A donor with 31 nuclei, in a field

An electron spin 1/2 has H = 200 Sᶻ + Σ A S·I (model values, MHz) with 1 × ³¹P (I = 1/2, A = 30), 6 × ²⁹Si (I = 1/2, A = 15), 12 × ²⁹Si (I = 1/2, A = 10) and 12 × ²⁹Si (I = 1/2, A = 6). Bound the lowest energy E at M = Sᶻ + Σ Iᶻ = −10, 0 and 8.

Bounds are rounded outwards (lower ones down, upper ones up), and the pieces' minima and the coefficients in Hψ/ψ are rounded down. Gains and percentages come from the printed bounds.

A star of bonds has no sign problem, so by Perron–Frobenius each group's total spin K is maximal in the lowest state, K = (1/2, 3, 6, 6). Give each a piece A S·K + βSᶻ − μm, with m = Sᶻ + Kᶻ. These sum to H − μM if Σβ = 200 + 3μ, and then E ≥ μM + the sum of their minima. Their lower Breit–Rabi levels are −A/4 − μm − ½√(A²(K+½)² + 2Aβm + β²), or AK/2 ± β/2 − μm in the stretched states m = ±(K+½). With μ = 0, β = (81, 60, 37, 22) gives E ≥ −50.689 − 55.847 − 51.653 − 30.899 = −189.088 at every M.

Barta's bound is E ≥ min Hψ/ψ for any ψ > 0, with the off-diagonal elements made negative. View a group as 2K qubits with n up, and take ψ = Π zⁿ. To the diagonal energy, flip-flops add −Σ|A|z(2K − n)/2 with the electron up, and −Σ|A|n/(2z) with it down.

M = −10. The basis state Sᶻ = −1/2, Kᶻ = (1/2, 2, −6, −6) gives E ≤ −(200 + 30×1/2 + 15×2 − 10×6 − 6×6)/2 = −74.5. With μ = −6 the minima are:
  A = 30, β = 17, at m = 0: −7.5 − ½√(30² + 17²) ≥ −24.741
  A = 15, β = 48, at m = −1/2: −3.75 − 3 − ½√(52.5² − 720 + 48²) ≥ −39.691
  A = 10, β = 72, at m = −9/2: −2.5 − 27 − ½√(65² − 6480 + 72²) ≥ −56.561
  A = 6, β = 45, at m = −11/2: −1.5 − 33 − ½√(39² − 2970 + 45²) ≥ −46.500
So E ≥ −24.741 − 39.691 − 56.561 − 46.500 + 60 = −107.493. With z = (2, 1.5, 0.67, 0.32), Hψ/ψ is at least:
  electron up, Σn = 5: −127.22 + 45n₁ + 18.75n₂ + 8.35n₃ + 3.96n₄, least at (0, 0, 0, 5): −107.42
  electron down, Σn = 6: −22 − 22.5n₁ − 12.5n₂ − 12.463n₃ − 12.375n₄, least at (1, 5, 0, 0): −107
So E ≥ −107.42 by Barta. Diagonalizing 85 states certifies [−91.1837, −91.1836], with ⟨Kᶻ⟩ ≈ (0.22, −0.49, −3.92, −5.46).

M = 0. The basis state Sᶻ = −1/2, Kᶻ = (1/2, 3, 3, −6) gives E ≤ −(200 + 30×1/2 + 15×3 + 10×3 − 6×6)/2 = −127. With μ = −3.3 the minima are:
  A = 30, β = 35.1, at m = 0: −7.5 − ½√(30² + 35.1²) ≥ −30.587
  A = 15, β = 32, at m = 3/2: −3.75 + 4.95 − ½√(52.5² + 1440 + 32²) ≥ −34.926
  A = 10, β = 65, at m = 1/2: −2.5 + 1.65 − ½√(65² + 650 + 65²) ≥ −48.547
  A = 6, β = 58, at m = −7/2: −1.5 − 11.55 − ½√(39² − 2436 + 58²) ≥ −37.794
So E ≥ −30.587 − 34.926 − 48.547 − 37.794 = −151.854. With z = (2.3, 2.3, 2.3, 1), Hψ/ψ is at least:
  electron up, Σn = 15: −290 + 49.5n₁ + 24.75n₂ + 16.5n₃ + 6n₄, least at (0, 0, 3, 12): −168.5
  electron down, Σn = 16: −22 − 21.522n₁ − 10.761n₂ − 7.174n₃ − 6n₄, least at (1, 6, 9, 0): −172.654
So E ≥ −172.654 by Barta. Diagonalizing 314 states certifies [−138.252, −138.251], with ⟨Kᶻ⟩ ≈ (0.40, 1.92, 1.76, −3.65).

M = 8. The basis state Sᶻ = −1/2, Kᶻ = (1/2, 3, 6, −1) gives E ≤ −(200 + 30×1/2 + 15×3 + 10×6 − 6×1)/2 = −157. With μ = −2.5 the minima are:
  A = 30, β = 51.5, at m = 0: −7.5 − ½√(30² + 51.5²) ≥ −37.301
  A = 15, β = 25, at m = 5/2: −3.75 + 6.25 − ½√(52.5² + 1875 + 25²) ≥ −33.750
  A = 10, β = 53, at m = 7/2: −2.5 + 8.75 − ½√(65² + 3710 + 53²) ≥ −45.577
  A = 6, β = 63, at m = 1/2: −1.5 + 1.25 − ½√(39² + 378 + 63²) ≥ −38.552
So E ≥ −37.301 − 33.750 − 45.577 − 38.552 − 20 = −175.18. With z = (3.57, 4.52, 7.29, 12.8), Hψ/ψ is at least:
  electron up, Σn = 23: −1133.15 + 68.55n₁ + 41.4n₂ + 41.45n₃ + 41.4n₄, least at (0, 6, 5, 12): −180.7
  electron down, Σn = 24: −22 − 19.202n₁ − 9.16n₂ − 5.686n₃ − 3.235n₄, least at (1, 6, 12, 5): −180.569
So E ≥ −180.7 by Barta. Diagonalizing 140 states certifies [−163.300, −163.299], with ⟨Kᶻ⟩ ≈ (0.46, 2.67, 4.81, 0.53).

Each bound's distance from the upper end of E's enclosure, relative to that end's gain below the basis state. The last two bounds optimize a log ψ that is quadratic in the n's:
M | gain | pieces | Barta | quadratic, lower | quadratic, upper
−10 | 16.6836 | 97.8% | 97.3% | −91.71 (3.2%) | −91.1782 (0.032%)
0 | 11.251 | 121% | 306% | −139.69 (13%) | −138.230 (0.19%)
8 | 6.299 | 189% | 276% | −165.59 (36%) | −163.261 (0.60%)